Covering a molecule with small reduced density matrices: two C–C π bonds and one C–F σ bond of fluoroacetylene with its C2–F bond stretched to 3.15 Å

Fluoroacetylene (C₂HF, SMILES C#CF, with its heavy atoms numbered from the left), with its C2–F bond stretched from 1.28 to 3.15 Å. It lies along z. Bond lengths in Å: C1–C2 1.19. We keep 6 electrons in 6 atom-centred combinations of RHF/cc-pVDZ orbitals, and freeze the other 16. They are 1 = sp(C2→F), 2 = p(F→C2), 3 = px(C1), 4 = px(C2), 5 = py(C1), 6 = py(C2).

H = Σ h_pq E_pq + ½ Σ (pq|rs)(E_pq E_rs − δ_qr E_ps), where E_pq = a_p†a_q + b_p†b_q, and a and b annihilate up and down electrons. Our bounds are for this finite model, defined by these rounded integrals, with h_pq = h_qp, (pq|rs) = (qp|rs) = (rs|pq) and all others zero. All energies are in millihartree.
h11 = −2378, h22 = −1602, h33 = −2047, h44 = −2308, h55 = −2047, h66 = −2308, h12 = −4, h34 = −171, h56 = −171
(11|11) = 673, (11|22) = 215, (11|33) = 301, (11|44) = 561, (11|55) = 301, (11|66) = 561, (22|22) = 841, (22|33) = 130, (22|44) = 178, (22|55) = 130, (22|66) = 178, (33|33) = 634, (33|44) = 361, (33|55) = 569, (33|66) = 350, (44|44) = 641, (44|55) = 350, (44|66) = 574, (55|55) = 634, (55|66) = 361, (66|66) = 641
(12|12) = 3, (13|13) = 4, (14|14) = 52, (15|15) = 4, (16|16) = 52, (23|23) = 1, (24|24) = 1, (25|25) = 1, (26|26) = 1, (34|34) = 7, (35|35) = 33, (36|36) = 1, (45|45) = 1, (46|46) = 33, (56|56) = 7
(11|12) = −17, (11|34) = −16, (11|56) = −16, (22|12) = −15, (22|34) = −2, (22|56) = −2, (33|12) = −1, (33|34) = −6, (33|56) = −6, (44|12) = −14, (44|34) = −5, (44|56) = −5, (55|12) = −1, (55|34) = −6, (55|56) = −6, (66|12) = −14, (66|34) = −5, (66|56) = −5
(12|34) = 1, (12|56) = 1, (13|14) = −8, (13|23) = 1, (13|24) = −1, (14|24) = 1, (15|16) = −8, (15|25) = 1, (15|26) = −1, (16|26) = 1, (34|56) = 4, (35|46) = 5, (36|45) = 1

We want to raise a lower bound on the energy E of the lowest singlet by treating small clusters of orbitals exactly. Which clusters should they be, and how much does it matter that they agree where they overlap? The variational 2-RDM (two-electron reduced density matrix) lower bound, or bootstrap, is a semidefinite program. Its unknowns are the one- and two-body moments (expectation values), and it minimizes ⟨H⟩ under conditions that the true state meets. The moments that it finds, the minimizer, need not be those of any state. They can be taken real, and averaged over spin rotations and the changes of orbitals' signs that leave H unchanged. We start with the sum rules ⟨N⟩ = 6, ⟨E_pq N⟩ = 6⟨E_pq⟩ and ⟨S²⟩ = 0, and with ⟨O†O⟩ ≥ 0 for every O that removes two electrons (the P condition), adds two (Q) or moves one (G). At each step we try several further conditions, and keep the cheapest that gains at least three quarters as much as the best.

For orbital 1, say, α1 = a1†a1, β1 = b1†b1, α1′ = 1 − α1, n1 = E11, q1 = n1 − 1, S1 is its spin, and s1 projects on single occupation. A configuration lists the number of electrons in each orbital. The upper bound comes from a truncated configuration-interaction (CI) trial state, here CI with a fixed number of electrons in each group of orbitals (2 in {1,2}, 2 in {3,4}, 2 in {5,6}), at −8258.327. Its main configurations, with their weights rounded down, are 111111 40.2%, 111120 11.1%, 112011 11.1%, 110211 9.5%, 111102 9.5%, 110220 6.0%. We build several such states with the help of full CI, which is affordable here, and pick one with a small error. Full CI also guides the search, by showing how much is left to gain. Numbers are computed in floating point unless they are called proved. Proved bounds are rounded outwards. Unproved energies and gains can be off by 1 in their last digit, as we round them so that they add up. Working uses the printed numbers, an expectation value given without working uses the unrounded moments, and a 0 may be a small number rounded.

Step 1. P, Q and G give −8269.805, which leaves a gap of 11.478. We show a few of the moments, rounded, in units of 10⁻⁴. We mostly pick ones that differ a lot from the trial state's, or that a test below depends on.
moment | meaning | trial state | minimizer
s1 | sp(C2→F) singly occupied | 9644 | 9527
S1·S4 | spin correlation of sp(C2→F) and px(C2) | 615 | 953
S1·S6 | spin correlation of sp(C2→F) and py(C2) | 615 | 953
S2·S3 | spin correlation of p(F→C2) and px(C1) | 615 | 923
S3·S4 | spin correlation of px(C1) and px(C2) | −4620 | −4716
E53² | a pair from px(C1) to py(C1) | 0 | −339
E64² | a pair from px(C2) to py(C2) | 0 | −342
Against the trial state, the minimizer changes the terms of H that move no electrons by −20.17. Among the others, it saves most on moving a pair from px(C2) to py(C2) (−1.13), then a pair from px(C1) to py(C1) (−1.12), then an electron from sp(C2→F) to p(F→C2) (−0.81).

Erdahl's T1 condition is ⟨O†O + OO†⟩ ≥ 0 for any sum O of products of three annihilators. The three-body terms cancel. T2 is like T1, but for products of a creator followed by two annihilators. The negative eigenvalues of the whole T1 matrix, over spin orbitals, add up to −3090 in those units, with most weight on products of the orbitals 134 (10%), 156 (10%), 234 (7%) and 256 (7%). Those of T2 add up to −13973, led by 1†12 (6%), 2†12 (5%), 4†14 (2%) and 6†16 (2%).

To find the numbered tests, we scan thousands of simple inequalities at the minimizer, and pick a few that it breaks, favouring short ones with a large estimated gain.

(1) W = 5 S3·S4 − 3 S1·S4 vanishes unless px(C2) has an unpaired electron. If only orbital 3 has one too, W ≥ −15/4, and if only 1 has, W ≥ −¾. If both have, W is ½ in the quartet and −4 or 3 in the doublets. So W ≥ −4 s4.
⟨4 s4 + 5 S3·S4 − 3 S1·S4⟩ = 4(6438) + 5(−4716) − 3(953) = −687, which is impossible. The trial state gives 350.

(2) This tests the spins and occupations of sp(C2→F), p(F→C2) and px(C2) with the T2 operators u = b1†a1a2, v = b2†a1a2 and w = b4†a2a4, writing (u,v) for ⟨u†v + vu†⟩.
(u,u) = ⟨α1β1′α2 + α1′β1α2′⟩ = ⟨β1 − α1β1 + α1α2 − β1α2⟩ = 4981 − 217 + 83 − 4808 = 39
(v,v) = ⟨α1α2β2′ + α1′α2′β2⟩ = ⟨β2 + α1α2 − α1β2 − α2β2⟩ = 5101 + 83 − 4808 − 283 = 93
(w,w) = ⟨α2α4β4′ + α2′α4′β4⟩ = ⟨β4 + α2α4 − α2β4 − α4β4⟩ = 4892 + 2181 − 2842 − 1673 = 2558
(u,v) = ⟨b2†b1 − b2†b1α1 − b2†b1α2⟩ = 1748 − 664 − 1132 = −48
(u,w) = ⟨a1†b4†b1a4⟩ = −635
(v,w) = ⟨a4†b2†b4a1⟩ = −41
For O = 4u + v + w, (O,O) = 16(39) + 93 + 2558 + 8(−48) + 8(−635) + 2(−41) = −2271, which is impossible. The trial state gives 1458.

We can ask that a few orbitals have a positive reduced density matrix, with only the electron numbers and spins that the other orbitals can complete. Its higher moments are new unknowns, shared with any other condition on those orbitals.
A condition's cost is its number of Lagrange multipliers: one for an equation or inequality, and r(r + 1)/2 for each spin block with r rows, which makes 2034 for P, Q and G. Its least eigenvalue is that of its matrix at the current minimizer, in the moments' units, with a row for each distinct product of operators. Its gain is the rise in the bound when we add it and solve again. A density matrix has a row for each allowed state. Higher moments are chosen to make the least eigenvalue as large as possible, even where kept conditions share them.
We rank the small sets of orbitals by an estimate of their gain, and try the leading ones and a few others.
condition | cost | least eigenvalue | gain
density matrix of {1,2,4} | 105 | −16 | 2.404
density matrix of {1,2,5} | 105 | −12 | 1.725
density matrix of {1,2,6} | 105 | −16 | 2.404
density matrix of {1,3,4} | 105 | −14 | 1.685
density matrix of {4,5,6} | 105 | −4.1 | 0.415
We keep the density matrix of {1,2,4}, and the gap falls to 9.074.

T2′ extends T2 by letting each of its two squares add its own single annihilators, on any of the same orbitals, to O. Braces limit O to some orbitals. Doublet or quartet limits O to that spin. Occupation probabilities are only the diagonal of a density matrix: each pattern of up and down electrons on the orbitals gets a nonnegative probability. Three-positivity is ⟨O†O⟩ ≥ 0 for every O with terms of degree one and three, with the three-body moments as new unknowns.
How much of that density matrix was needed? Each of these follows from it, and is tried in its place.
condition | cost | least eigenvalue | gain | part of its gain
occupation probabilities of {1,2,4} | 36 | −1.4 | 0.263 | 11%
T1 on {1,2,4} | 37 | −77 | 0.953 | 40%
quartet T2 on {1,2,4} | 45 | −133 | 1.418 | 59%
density matrices of {1,2}, {1,4} and {2,4} | 45 | −9.1 | 0.362 | 15%
T2′ on {1,2,4} | 606 | −195 | 1.583 | 66%
T1 on {1,2,4} plus T2′ on {1,2,4} | 643 | – | 1.965 | 82%
three-positivity on {1,2,4} | 1094 | −137 | 2.210 | 92%

Step 2.
moment | meaning | trial state | minimizer
S1·S5 | spin correlation of sp(C2→F) and py(C1) | −707 | −1052
S1·S6 | spin correlation of sp(C2→F) and py(C2) | 615 | 988
S5·S6 | spin correlation of py(C1) and py(C2) | −4620 | −4736
E53² | a pair from px(C1) to py(C1) | 0 | −405
E64² | a pair from px(C2) to py(C2) | 0 | −407

(3) This tests the spins and occupations of sp(C2→F), py(C1) and py(C2) with the T1 operators u = b1a5a6 and v = a1a5b6.
(u,u) = ⟨β1α5α6 + β1′α5′α6′⟩ = ⟨1 − β1 − α5 − α6 + β1α5 + β1α6 + α5α6⟩ = 10000 − 4943 − 5058 − 4920 + 2869 + 2069 + 29 = 46
(v,v) = ⟨α1α5β6 + α1′α5′β6′⟩ = ⟨1 − α1 − α5 − β6 + α1α5 + α1β6 + α5β6⟩ = 10000 − 4943 − 5058 − 4920 + 2167 + 2069 + 3187 = 2502
(u,v) = ⟨−a1†b6†b1a6⟩ = 659
For O = 4u − v, (O,O) = 16(46) + 2502 − 8(659) = −2034, which is impossible. The trial state gives 547.

(4) W = 5 S5·S6 − 3 S1·S6 vanishes unless py(C2) has an unpaired electron. If only orbital 5 has one too, W ≥ −15/4, and if only 1 has, W ≥ −¾. If both have, W is ½ in the quartet and −4 or 3 in the doublets. So W ≥ −4 s6.
⟨4 s6 + 5 S5·S6 − 3 S1·S6⟩ = 4(6433) + 5(−4736) − 3(988) = −912, which is impossible. The trial state gives 350.

An independent density matrix keeps its higher moments to itself, which matters only if it has two or more orbitals in common with another.
condition | cost | least eigenvalue | gain if independent | gain
density matrix of {1,2,5} | 105 | −6.5 | 0.355 | 0.359
density matrix of {1,2,6} | 105 | −16 | 1.865 | 1.865
density matrix of {1,3,4} | 105 | −6.1 | 0.339 | 0.395
density matrix of {1,5,6} | 105 | −15 | – | 1.722
density matrix of {2,5,6} | 105 | −11 | – | 0.751
We keep the density matrix of {1,2,6}, and the gap falls to 7.209.

Step 3.
moment | meaning | trial state | minimizer
s5 | py(C1) singly occupied | 6323 | 6457
s6 | py(C2) singly occupied | 6323 | 6437
S2·S4 | spin correlation of p(F→C2) and px(C2) | −707 | −884
S2·S6 | spin correlation of p(F→C2) and py(C2) | −707 | −884
E64² | a pair from px(C2) to py(C2) | 0 | −454

The negative eigenvalues of T1 add up to −2027, led by 134 (9%), 156 (9%), 234 (5%) and 256 (5%). Those of T2 add up to −8123, led by 1†12 (3%), 4†36 (2%), 6†45 (2%) and 3†45 (2%).

(5) X = α1 + α5 + β5 + α6 + β6 − 2 takes integer values, so X(X − 1) ≥ 0.
⟨½X(X − 1)⟩ = ⟨3 − 2 α1 − 2 α5 − 2 β5 − 2 α6 − 2 β6 + α1α5 + α1β5 + α1α6 + α1β6 + α5β5 + α5α6 + β5α6 + α5β6 + β5β6 + α6β6⟩ = −10, which is impossible. The trial state gives 0.

condition | cost | least eigenvalue | gain if independent | gain
density matrix of {1,3,4} | 105 | −6.3 | 0.362 | 0.429
density matrix of {1,5,6} | 105 | −6.3 | 0.362 | 0.429
density matrix of {2,5,6} | 105 | −2.6 | 0.173 | 0.196
density matrix of {3,4,6} | 105 | −5.9 | – | 0.527
We keep the density matrix of {3,4,6}, and the gap falls to 6.682.

Step 4.
moment | meaning | trial state | minimizer
q1 | excess electrons in sp(C2→F) | −189 | −46
s5 | py(C1) singly occupied | 6323 | 6498
s6 | py(C2) singly occupied | 6323 | 6477
S1·S5 | spin correlation of sp(C2→F) and py(C1) | −707 | −889
E53² | a pair from px(C1) to py(C1) | 0 | −286
Against the trial state, the minimizer changes the terms of H that move no electrons by −11.40. Among the others, it saves most on moving a pair from px(C1) to py(C1) (−0.95), then a pair from px(C2) to py(C2) (−0.94), then an electron from sp(C2→F) to p(F→C2) (−0.75).

(6) X = −q5 − q6, or 2 less the electrons in py(C1) and py(C2), takes integer values, so X² ≥ X.
⟨X⟩ = ⟨−q5 − q6⟩ = −150 − (−231) = 81
⟨X²⟩ = ⟨2 − s5 − s6 + 2 q5q6⟩ = 20000 − 6498 − 6477 + 2(−3506) = 13
⟨½X(X − 1)⟩ = ½(13) − ½(81) = −34, which is impossible. The trial state gives 0.

condition | cost | least eigenvalue | gain if independent | gain
density matrix of {5,6} | 15 | −7.0 | – | 0.192
density matrix of {1,3,4} | 105 | −7.1 | 0.461 | 0.565
density matrix of {1,3,6} | 105 | 13 | 0.000 | 0.000
density matrix of {1,5,6} | 105 | −7.1 | 0.632 | 0.710
density matrix of {4,5,6} | 105 | −5.7 | 0.566 | 0.594
The last addition has raised the gain of the density matrix of {1,3,4} from 0.429 to 0.565. We keep the density matrix of {1,5,6}, and the gap falls to 5.972.

Step 5.
moment | meaning | trial state | minimizer
S1·S4 | spin correlation of sp(C2→F) and px(C2) | 615 | 684
S1·S5 | spin correlation of sp(C2→F) and py(C1) | −707 | −864
S2·S6 | spin correlation of p(F→C2) and py(C2) | −707 | −836
S3·S4 | spin correlation of px(C1) and px(C2) | −4620 | −4743
E21 | an electron from sp(C2→F) to p(F→C2) | 3483 | 3538

The negative eigenvalues of T1 add up to −1445, led by 134 (12%), 234 (10%), 122 (6%) and 112 (4%). Those of T2 add up to −6140, led by 1†12 (4%), 2†34 (4%), 1†34 (4%) and 2†12 (3%).

(7) This tests the spins and occupations of sp(C2→F), px(C1) and px(C2) with the T1 operators u = b1a3a4 and v = a1a3b4.
(u,u) = ⟨β1α3α4 + β1′α3′α4′⟩ = ⟨1 − β1 − α3 − α4 + β1α3 + β1α4 + α3α4⟩ = 10000 − 4922 − 5082 − 4906 + 2757 + 2163 + 28 = 38
(v,v) = ⟨α1α3β4 + α1′α3′β4′⟩ = ⟨1 − α1 − α3 − β4 + α1α3 + α1β4 + α3β4⟩ = 10000 − 4922 − 5082 − 4906 + 2274 + 2163 + 3190 = 2717
(u,v) = ⟨−a1†b4†b1a4⟩ = 456
For O = 6u − v, (O,O) = 36(38) + 2717 − 12(456) = −1387, which is impossible. The trial state gives 341.

condition | cost | least eigenvalue | gain if independent | gain
density matrix of {1,3,4} | 105 | −8.0 | 0.964 | 1.081
density matrix of {2,3,4} | 105 | −5.6 | 0.225 | 0.244
density matrix of {2,3,5} | 105 | 5.2 | – | 0.000
density matrix of {4,5,6} | 105 | −2.6 | 0.215 | 0.270
The last addition has raised the gain of the density matrix of {1,3,4} from 0.565 to 1.081. We keep the density matrix of {1,3,4}, and the gap falls to 4.891.

These five additions cost 525. Leaving out each addition in turn would lose 0.630, 0.353, 0.752, 1.226 and 1.081. For comparison, P, Q and G would leave 4.640 with the density matrices of all triples at a cost of 2100, or 4.182 with all of T1 at a cost of 2695, or 1.442 with all of T2′ at a cost of 30201.

For the conditions that we kept, the Lagrange multipliers write H as a constant plus terms with nonnegative expectation values (a sum-of-squares certificate, too long to print). Rounding them and the trial state, checking in exact arithmetic and rounding the result outwards proves −8263.219 ≤ E ≤ −8258.327.
Evaluating the certificate in the trial state shows where the remaining gap is, rounded so as to add up: 0.234 in P, 0.110 in Q, 3.130 in G, 0.244 in the density matrix of {1,2,4}, 0.191 in the density matrix of {1,2,6}, 0.557 in the density matrix of {3,4,6}, 0.220 in the density matrix of {1,5,6} and 0.205 in the density matrix of {1,3,4}. Full CI gives −8258.866, so 0.539 of the gap is the trial state's own error.